Lower bounds from smaller clusters, for charges (−2, −2, +3, +2) of masses (5, 1.5, 1, 1) in a plane

Four point charges move in a continuous plane, with H = Σ pᵢ²/2mᵢ + Σᵢ<ⱼ qᵢqⱼ/rᵢⱼ and ħ = 1. Particles 1 to 4 have charges −2, −2, +3, +2 and masses 5, 1.5, 1, 1. E is the bottom of the spectrum, at zero total momentum. Labels such as 13 name groups of particles. Bound E by splitting H.

Bounds are rounded outwards (lower ones down, upper ones up), with each ν in the sums over pairs rounded down. Gaps, and percentages of them, come from the printed numbers.

If H is split into pieces, E is at least the sum of their ground energies. An attraction −g/r with kinetic energy νk²/2, where the momentum k is conjugate to the separation, has the ground energy −2g²/ν. An isolated pair has ν = 1/mᵢ + 1/mⱼ:
attracting pairs | g | ν | energy alone
13 | 6 | 1.2 | −60
14 | 4 | 1.2 | −80/3
23 | 6 | 5/3 | −43.2
24 | 4 | 5/3 | −19.2

Drop the repulsions (12, 34) and divide each particle's kinetic energy equally among its attractions. Rounded down, the pairs get ν₁₃ = ν₁₄ = 0.6; ν₂₃ = ν₂₄ = 5/6, so E ≥ −2[36/0.6 + 16/0.6 + 36/(5/6) + 16/(5/6)] ≥ −298.14. Better, particle 1 gives 0.66 to 13 and 0.34 to 14; 2 gives 0.88 to 23 and 0.12 to 24; 3 gives 0.73 to 13 and 0.27 to 23; 4 gives 0.51 to 14 and 0.49 to 24. Then ν₁₃ = 0.862; ν₁₄ = 0.578; ν₂₃ = 0.8566; ν₂₄ = 0.57, and E ≥ −2[36/0.862 + 16/0.578 + 36/0.8566 + 16/0.57] ≥ −279.09.

At zero total momentum p₁ can be eliminated, and any combination Σcₙpₙ with cⱼ − cᵢ = 1 (and c₁ = 0) is conjugate to the separation of i and j. A semidefinite program picks
k₁₃ = 0.419p₂ + p₃ + 0.214p₄, ν₁₃ = 0.99
k₁₄ = 0.278p₂ + 0.136p₃ + p₄, ν₁₄ = 0.829
k₂₃ = −0.609p₂ + 0.391p₃ − 0.151p₄, ν₂₃ = 1.207
k₂₄ = −0.438p₂ − 0.101p₃ + 0.562p₄, ν₂₄ = 0.939
To three decimals, Σνk² is 0.866p₂² + 1.199p₃² + 1.198p₄² + 0.401p₂·p₃ + 0.398p₂·p₄ + 0.4p₃·p₄, and twice the kinetic energy is 0.867p₂² + 1.2p₃² + 1.2p₄² + 0.4p₂·p₃ + 0.4p₂·p₄ + 0.4p₃·p₄. Unrounded, the latter minus the former is positive semidefinite. So E ≥ −2[36/0.99 + 16/0.829 + 36/1.207 + 16/0.939] ≥ −205.06.

A triple can also keep part of a repulsion. Each takes a positive part of the kinetic form, which fixes its three ν (rounded here, with their shares of the isolated values; the rest of each is spent in triples that lack that pair). Its energy is at least inf (hφ)/φ for its Hamiltonian h and any φ > 0 (Barta). Here log φ is a polynomial of 255 terms in compactified distances, and Bernstein expansions verify the infimum. With optimized shares:
134: potential −2.58/r₁₃ − 3.56/r₁₄ + 3.54/r₃₄, with ν₁₃ = 0.4545 (38%), ν₁₄ = 0.8016 (67%), ν₃₄ = 0.5616 (28%). Its pair 14 alone would have −31.62, and the triple is above −32.122.
234: potential −1.8/r₂₃ − 3.36/r₂₄ + 2.46/r₃₄, with ν₂₃ = 0.4632 (28%), ν₂₄ = 1.0626 (64%), ν₃₄ = 0.2517 (13%). Its pair 24 alone would have −21.25, and the triple is above −21.745.
123: potential −3.42/r₁₃ − 4.2/r₂₃ + 3.72/r₁₂, with ν₁₃ = 0.7287 (61%), ν₂₃ = 1.0991 (66%), ν₁₂ = 0.1758 (20%). Its pair 13 alone would have −32.10, and the triple is above −40.429.
124: potential −0.44/r₁₄ − 0.64/r₂₄ + 0.28/r₁₂, with ν₁₄ = 0.1725 (14%), ν₂₄ = 0.2591 (16%), ν₁₂ = 0.0224 (2.6%). Its pair 24 alone would have −3.162, and the triple is above −5.070, by a smaller φ of 71 terms.
So E ≥ −32.122 − 21.745 − 40.429 − 5.070 ≥ −99.37.

From above, 200 correlated Gaussians give E ≤ −85.77, in ball arithmetic. Relative to that energy:
pieces | E ≥ | gap | seconds
pairs, equal shares | −298.14 | 248% | –
pairs, tuned shares | −279.09 | 225% | –
pairs, mixed momenta | −205.06 | 139% | 0.04
triples | −99.37 | 16% | 280
Thus −99.37 ≤ E ≤ −85.77, from the row for triples. Triples close 89% of the gap that pairs leave.

The rest is uncertified. The triples' own trial energies add up to −97.54, so up to about 13% of their gap comes from bounding them, and the rest from the splitting. With the repulsions dropped, the best triples would give about −195. In the Gaussian state the repulsion is 29.5 (12) and 32.9 (34), or 52% of the pairs' gap of 119.29. Each triple's mean in that state exceeds its bound. The last column is the loss, relative to |E|, of the best splitting without that triple and its copies.
triple | mean | excess, over all copies | loss without it
134 | −27.863 | 4.259 | 17%
234 | −17.823 | 3.922 | 13%
123 | −36.473 | 3.956 | 34%
124 | −3.620 | 1.450 | under 0.5%

The relaxations' optimal ⟨1/r⟩, beside the Gaussian state's:
pairs | coupling | pairs' optimum | triples' optimum | Gaussians
12 | +4 | dropped | 6.3 | 7.38
13 | −6 | 24.2 | 16 | 17.5
14 | −4 | 19.3 | 11 | 7.96
23 | −6 | 19.9 | 11 | 10.7
24 | −4 | 17.0 | 10 | 8.22
34 | +6 | dropped | 4.7 | 5.49